Sobolev-type inequalities for a quartic-plus-sextic potential on the half-line

(a) A particle on the half-line x > 0, with ψ(0) = 0, has H = −d²/dx² + V with V = 2x⁶ + x⁴/4 (ħ²/2m = 1). E₀ is its lowest energy. Bound E₀ from below by integrals over the classically allowed region.
(b) As in (a), with V = 9x⁶ + x⁴/4.

Bounds are rounded outwards (lower ones down, upper ones up), and integrals are rounded up. Gaps and percentages come from the rounded numbers as printed.

(a) Writing ψ = xf(x) makes f a radial function in 3 dimensions, with ∇²f = f″ + 2f′/x and weight x².

On the line, a well −v binds with energy at most κ², where κ^(2p − 1) = Cₚ∫vᵖ, C₁ = 1/2, C₂ = 3/16 and C₃ = 5/36 (Keller's sharp form of Sobolev's inequality). In the variable ln x, H ≥ μ says that the well x²(μ − V) binds with κ ≤ 1/2. V increases, so for μ = V(R) it is enough that Cₚ∫x^(2p − 1)(μ − V)ᵖ dx over (0, R) is at most (1/2)^(2p − 1).

With x = Rs, μ − V = a(1 − s⁶) + b(1 − s⁴), where a = 2R⁶ and b = R⁴/4. Let Iₚ = ∫x^(2p − 1)(μ − V)ᵖ over (0, R).

I₁ = R²(3a/8 + b/3) = 3R⁸/4 + R⁶/12. At R = 1, with each term rounded up, that is at most 0.75 + 0.0834 = 0.8334, within the allowed 1, so E₀ ≥ 2 + 1/4 = 9/4 = 2.25.

I₂ = R⁴(9a²/80 + 27ab/140 + b²/12) = 9R¹⁶/20 + 27R¹⁴/280 + R¹²/192. At R = 1, with each term rounded up, that is at most 0.45 + 0.0965 + 0.0053 = 0.5518, within the allowed 2/3, so E₀ ≥ 2 + 1/4 = 9/4 = 2.25.

I₃ = R⁶(a³/24 + 139a²b/1320 + 5ab²/56 + 8b³/315) = R²⁴/3 + 139R²²/1320 + 5R²⁰/448 + R¹⁸/2520. At R = 0.95, with each term rounded up, that is at most 0.0974 + 0.0341 + 0.0041 + 0.0002 = 0.1358, within the allowed 9/40, so E₀ ≥ 2·0.95⁶ + (1/4)·0.95⁴ > 1.67.

Upper bound. The mean energy of any trial state is at least E₀. The state f = e^(−ax²/2) has ⟨xⁿ⁺²⟩/⟨xⁿ⟩ = (n + 3)/(2a), and kinetic energy 3a/2. So ⟨H⟩ = 3a/2 + 105/(4a³) + 15/(16a²), which has a minimum near a = 2.73, and a = 3 gives E₀ ≤ 9/2 + 35/36 + 5/48 = 803/144 < 5.58.

A more flexible state does better. Take f = (1 + 5x²/4)φ with φ = e^(−15x²/8), so that f′/φ = −75x³/16 − 5x/4. Averaging over the normalized φ², ⟨xⁿ⁺²⟩/⟨xⁿ⟩ = 2(n + 3)/15, so ⟨x²⟩ = 2/5, ⟨x⁴⟩ = 4/15, ⟨x⁶⟩ = 56/225, ⟨x⁸⟩ = 112/375 and ⟨x¹⁰⟩ = 2464/5625. Then
  norm = ⟨25x⁴/16 + 5x²/2 + 1⟩ = 5/12 + 1 + 1 = 29/12
  kinetic = ⟨5625x⁶/256 + 375x⁴/32 + 25x²/16⟩ = 175/32 + 25/8 + 5/8 = 295/32
  potential = ⟨25x¹⁰/8 + 345x⁸/64 + 21x⁶/8 + x⁴/4⟩ = 308/225 + 161/100 + 49/75 + 1/15 = 3329/900
and E₀ ≤ (295/32 + 3329/900)/(29/12) = 93007/17400 < 5.35.

So 2.25 ≤ E₀ ≤ 5.35, a gap of 59% of the zero-point energy. Numerically (uncertified) E₀ ≈ 5.295. On the same scale the lower bounds 2.25, 2.25 and 1.67 miss it by 58%, 58% and 68%, and the upper bounds 5.58 and 5.35 by 5.4% and 1.0%.

(b) With x = Rs, μ − V = a(1 − s⁶) + b(1 − s⁴), where a = 9R⁶ and b = R⁴/4.

I₁ = R²(3a/8 + b/3) = 27R⁸/8 + R⁶/12. At R = 0.85, with each term rounded up, that is at most 0.9197 + 0.0315 = 0.9512, within the allowed 1, so E₀ ≥ 9·0.85⁶ + (1/4)·0.85⁴ > 3.524.

I₂ = R⁴(9a²/80 + 27ab/140 + b²/12) = 729R¹⁶/80 + 243R¹⁴/560 + R¹²/192. At R = 0.84, with each term rounded up, that is at most 0.5599 + 0.0378 + 0.0007 = 0.5984, within the allowed 2/3, so E₀ ≥ 9·0.84⁶ + (1/4)·0.84⁴ > 3.286.

I₃ = R⁶(a³/24 + 139a²b/1320 + 5ab²/56 + 8b³/315) = 243R²⁴/8 + 3753R²²/1760 + 45R²⁰/896 + R¹⁸/2520. At R = 0.8, with each term rounded up, that is at most 0.1435 + 0.0158 + 0.0006 + 0.0001 = 0.16, within the allowed 9/40, so E₀ ≥ 9·0.8⁶ + (1/4)·0.8⁴ = 38464/15625 > 2.461.

Upper bound. The state f = e^(−ax²/2) has ⟨xⁿ⁺²⟩/⟨xⁿ⟩ = (n + 3)/(2a), and kinetic energy 3a/2. So ⟨H⟩ = 3a/2 + 945/(8a³) + 15/(16a²), which has a minimum near a = 3.94, and a = 4 gives E₀ ≤ 6 + 945/512 + 15/256 = 4047/512 < 7.905.

A more flexible state does better. Take f = (1 + 3x²)φ with φ = e^(−3x²), so that f′/φ = −18x³. Averaging over the normalized φ², ⟨xⁿ⁺²⟩/⟨xⁿ⟩ = (n + 3)/12, so ⟨x²⟩ = 1/4, ⟨x⁴⟩ = 5/48, ⟨x⁶⟩ = 35/576, ⟨x⁸⟩ = 35/768 and ⟨x¹⁰⟩ = 385/9216. Then
  norm = ⟨9x⁴ + 6x² + 1⟩ = 15/16 + 3/2 + 1 = 55/16
  kinetic = ⟨324x⁶⟩ = 315/16
  potential = ⟨81x¹⁰ + 225x⁸/4 + 21x⁶/2 + x⁴/4⟩ = 3465/1024 + 2625/1024 + 245/384 + 5/192 = 3385/512
and E₀ ≤ (315/16 + 3385/512)/(55/16) = 2693/352 < 7.651.

So 3.524 ≤ E₀ ≤ 7.651, a gap of 54% of the zero-point energy. Numerically (uncertified) E₀ ≈ 7.5791. On the same scale the lower bounds 3.524, 3.286 and 2.461 miss it by 54%, 57% and 68%, and the upper bounds 7.905 and 7.651 by 4.3% and 0.95%.